20 + 5 + 2 unequal charges on the sphere S² with the logarithmic repulsion −ln r

27 classical particles lie on the unit sphere in ℝ³: 20 of kind A with charge q = 1, 5 of kind B with charge q = 2 and 2 of kind C with charge q = 6. A pair at chord distance r has the energy qq′ times −ln r. Enclose the lowest total energy E₀.

Bounds are rounded outwards (lower ones down, upper ones up). Unless stated otherwise, gaps come from the printed bounds.

With t = x·y = 1 − r²/2, two unit charges have f(t) = −½ ln(2 − 2t). The zonal polynomials of S² are P₁ = t, P₂ = (3t² − 1)/2, P₃ = (5t³ − 3t)/2, P₄ = (35t⁴ − 30t² + 3)/8, … By the addition theorem, Σ_ij z_i z_j P_k(t_ij) ≥ 0 for any weights z.

First take z = q. Then any h = Σ c_k P_k ≤ f with c₁, c₂, … ≥ 0 gives E₀ ≥ [1764c₀ − 112h(1)]/2, as Σq = 42 and Σq² = 112. That is the Delsarte–Yudin problem for M = 63/4 ≈ 15.75 equal particles. If their low multipoles vanished, a particle's partners would have Σ t^j = M⟨t^j⟩ − 1, with the uniform average ⟨t^j⟩, that is −1, 4.25, −1, 2.15, −1, 1.25, … The best h of degree m touches f at the nodes t of their Gauss or Radau rule, with weights w, and proves 56 Σ w f. The table uses the unrounded t and w.
m | t (w) | f(t) | lower bound
1 | −0.068 (14.75) | −0.3794 | −313.4
2 | −1 (3.63), 0.236 (11.12) | −0.6931, −0.2117 | −272.8
3 | −0.618 (7.14), 0.448 (7.61) | −0.5871, −0.04978 | −255.9
4 | −1 (1.52), −0.377 (7.16), 0.531 (6.07) | −0.6931, −0.5065, 0.03169 | −251.4
5 | −0.825 (3.43), −0.189 (6.1), 0.570 (5.23) | −0.6475, −0.4331, 0.07537 | −250.02

A single h touches f at the same t for all pairs, whatever their charges. Instead give pairs of the kinds a and b their own h_ab = c_ab + Σ G_k[a, b] P_k ≤ f. If the matrices G_k are positive semidefinite, each multipole term T_k = ½ Σ_ij q_i q_j G_k[a_i, a_j] P_k(t_ij) is nonnegative, and E is a constant plus Σ_pairs qq′(f − h_ab) + Σ T_k. A certificate of degree 3, checked in interval arithmetic, is
h_AA = −0.2454 + 0.645 P₁ + 0.254 P₂ + 0.112 P₃
h_AB = −0.2456 + 0.634 P₁ + 0.242 P₂ + 0.096 P₃
h_AC = −0.255 + 0.589 P₁ + 0.191 P₂ + 0.053 P₃
h_BB = −0.2469 + 0.624 P₁ + 0.231 P₂ + 0.083 P₃
h_BC = −0.2585 + 0.579 P₁ + 0.182 P₂ + 0.045 P₃
h_CC = −0.2746 + 0.538 P₁ + 0.144 P₂ + 0.026 P₃
The G_k pass an exact positivity test, with determinants 7.1×10⁻⁸, 4.1×10⁻⁸, 5.3×10⁻⁸. The constant is qq′c_ab for each pair, less ½q² Σ_k G_k[a, a] for each particle:
E₀ ≥ 190 × (−0.2454) + 200 × (−0.2456) + 240 × (−0.255) + 40 × (−0.2469) + 120 × (−0.2585) + 36 × (−0.2746) − 10 × 1.011 − 10 × 0.938 − 36 × 0.708 = −252.7056.

Semidefinite programs give the best certificates. The middle columns are the dual optimum's nearest shell with at least 0.05 partners, as t (partners), and are uncertified.
degree | A around A | A around B | A around C | B around B | B around C | C around C | lower bound | seconds
1 | 0.017 (19) | −0.007 (20) | −0.119 (20) | −0.033 (4) | −0.147 (5) | −0.275 (1) | −312.2 | 0.1
2 | 0.351 (15.15) | 0.317 (15.36) | 0.153 (13.23) | 0.283 (2.34) | 0.112 (4.39) | −0.088 (1) | −270.8 | 0.2
3 | 0.587 (10.7) | 0.544 (8.83) | 0.314 (10.46) | 0.5 (2.74) | 0.263 (3.04) | 0.009 (0.68) | −252.6 | 0.2
6 | 0.788 (5.52) | 0.722 (4.57) | 0.45 (6.56) | 0.653 (1.07) | 0.364 (3.57) | −0.614 (0.89) | −242.55 | 0.5
9 | 0.833 (3.38) | 0.747 (4.99) | 0.499 (6.54) | 0.646 (1.38) | 0.371 (1.25) | 0.057 (0.86) | −241.499 | 0.8
15 | 0.832 (3.29) | 0.756 (4.27) | 0.502 (7.49) | 0.667 (1.38) | 0.389 (1.42) | −0.447 (0.19) | −241.4306 | 1.6
24 | 0.833 (3.12) | 0.756 (4.54) | 0.502 (8) | 0.667 (1.37) | 0.388 (1.03) | −0.796 (1) | −241.4297 | 3.1

The best of 800 numerical descents (point group C1) has its nearest pairs in these ranges (up to four in a row).
pairs | t (partners) | energy of all such pairs
A around A | 0.87 to 0.77 (3.4), 0.7 to 0.6 (0.5), 0.54 to 0.29 (3.5), 0.23 to 0.08 (1.8) | −39.4899
A around B | 0.77 to 0.69 (4.4), 0.47 to 0.06 (6.8), −0.02 to −0.85 (8.2), −0.93 to −0.99 (0.6) | −43.2318
A around C | 0.53 to 0.46 (5.5), 0.11 (0.5), 0.04 to −0.07 (4.5), −0.15 (0.5) | −87.0893
B around B | 0.68 to 0.66 (1.2), 0.24 (0.4), −0.1 (0.4), −0.22 (0.4) | −10.8358
B around C | 0.4 to 0.38 (1.5), −0.12 (1), −0.4 (0.5), −0.55 (0.5) | −49.4351
C around C | 0.06 (1) | −11.2771
So −241.4297 ≤ E₀ ≤ −241.3590. Relative to the correlation energy (the 81.82 saved over random positions), the gap is 11% with a single h of degree 5, and with matrices 87% at degree 1, 36% at 2, 14% at 3, 1.5% at 6, 0.17% at 9, 0.088% at 15 and 0.086% at 24.

From unrounded values, the last gap comes from f − h on AA pairs (29%), T₁₀ (10%), f − h on AB pairs (10%), T₈ (7%) and other terms, each no larger (44% in all). In the degree-24 certificate, the top eigenvectors of G₁, G₂, …, times the charges, weight a C 5.27, 3.95, 2.31, 0.67, −0.65, −1.38, −1.38 times as much as an A, against the charge ratio 6.